Testing nine moments of four fermion modes

The c are fermion operators, and n = c†c. Does any state have these means?
  (a) ⟨n₂⟩ = 0.82, ⟨n₃⟩ = 0.34, ⟨n₁n₂⟩ = 0.32, ⟨n₁n₃⟩ = 0.08, ⟨n₂n₃⟩ = 0.18, ⟨n₂n₄⟩ = 0.32, ⟨n₃n₄⟩ = 0.08, ⟨n₂c†₁c₄⟩ = −0.32, ⟨n₃c†₁c₄⟩ = 0.08
  (b) ⟨n₂⟩ = 0.85, ⟨n₃⟩ = 0.15, ⟨n₁n₂⟩ = 0, ⟨n₁n₃⟩ = 0.05, ⟨n₂n₃⟩ = 0.05, ⟨n₂n₄⟩ = 0.8, ⟨n₃n₄⟩ = 0.05, ⟨n₂c†₁c₄⟩ = 0, ⟨n₃c†₁c₄⟩ = −0.05
  (c) ⟨n₂⟩ = 0.9, ⟨n₃⟩ = 0.5, ⟨n₁n₂⟩ = 0.4, ⟨n₁n₃⟩ = 0.1, ⟨n₂n₃⟩ = 0.4, ⟨n₂n₄⟩ = 0.1, ⟨n₃n₄⟩ = 0, ⟨n₂c†₁c₄⟩ = 0.2, ⟨n₃c†₁c₄⟩ = 0
  (d) ⟨n₂⟩ = 0.4, ⟨n₃⟩ = 0.5, ⟨n₁n₂⟩ = 0, ⟨n₁n₃⟩ = 0.1, ⟨n₂n₃⟩ = 0, ⟨n₂n₄⟩ = 0.4, ⟨n₃n₄⟩ = 0.4, ⟨n₂c†₁c₄⟩ = 0, ⟨n₃c†₁c₄⟩ = 0.2

(a) For A = x₁·c†₂c₃c₁ + x₂·c†₂c₄c₃ + x₃·c†₃c₄c₂ with real x, every state has ⟨A†A + AA†⟩ = xᵀMx ≥ 0 (the T2 condition). Here Mᵢⱼ is the real part of ⟨Oᵢ†Oⱼ + OⱼOᵢ†⟩, for the operators O in A. The given means are real, so the adjoint of each operator has the same mean:
  M₁₁ = ⟨n₂⟩ − ⟨n₁n₂⟩ + ⟨n₁n₃⟩ − ⟨n₂n₃⟩; M₁₂ = ⟨n₂c†₁c₄⟩ − ⟨n₃c†₁c₄⟩; M₁₃ = 0
  M₂₂ = ⟨n₂⟩ − ⟨n₂n₃⟩ − ⟨n₂n₄⟩ + ⟨n₃n₄⟩; M₂₃ = 0
  M₃₃ = ⟨n₃⟩ − ⟨n₂n₃⟩ + ⟨n₂n₄⟩ − ⟨n₃n₄⟩
With the given numbers, M = [[0.4, −0.4, 0], [−0.4, 0.4, 0], [0, 0, 0.4]]. No principal 2 × 2 minor is negative. Completing squares,
  5xᵀMx = 2x₃² + 2(x₁ − x₂)².

No square has a negative coefficient, which proves nothing by itself. But the means are those of 4|1100⟩ + 2|1010⟩ + |1001⟩ + 3|0110⟩ + 4|0101⟩ − 2|0011⟩ (created in the order of the modes), of squared norm 50.

(b) With the given numbers, M = [[0.85, 0.05, 0], [0.05, 0.05, 0], [0, 0, 0.85]]. Completing squares,
  20xᵀMx = 17x₃² + (x₁ + x₂)² + 16x₁².

The means pass, and are those of |1010⟩ + |1001⟩ + |0110⟩ + 4|0101⟩ + |0011⟩, of squared norm 20.

(c) With the given numbers, M = [[0.2, 0.2, 0], [0.2, 0.4, 0], [0, 0, 0.2]]. Completing squares,
  5xᵀMx = x₃² + (x₁ + x₂)² + x₂².

The means pass, and are those of 2|1100⟩ − |1010⟩ − 2|0110⟩ − |0101⟩, of squared norm 10.

(d) With the given numbers, M = [[0.5, −0.2, 0], [−0.2, 0.4, 0], [0, 0, 0.5]]. Completing squares,
  10xᵀMx = 5x₃² + (−x₁ + 2x₂)² + 4x₁².

The means pass, and are those of |1010⟩ + |1001⟩ + 2|0101⟩ − 2|0011⟩, of squared norm 10.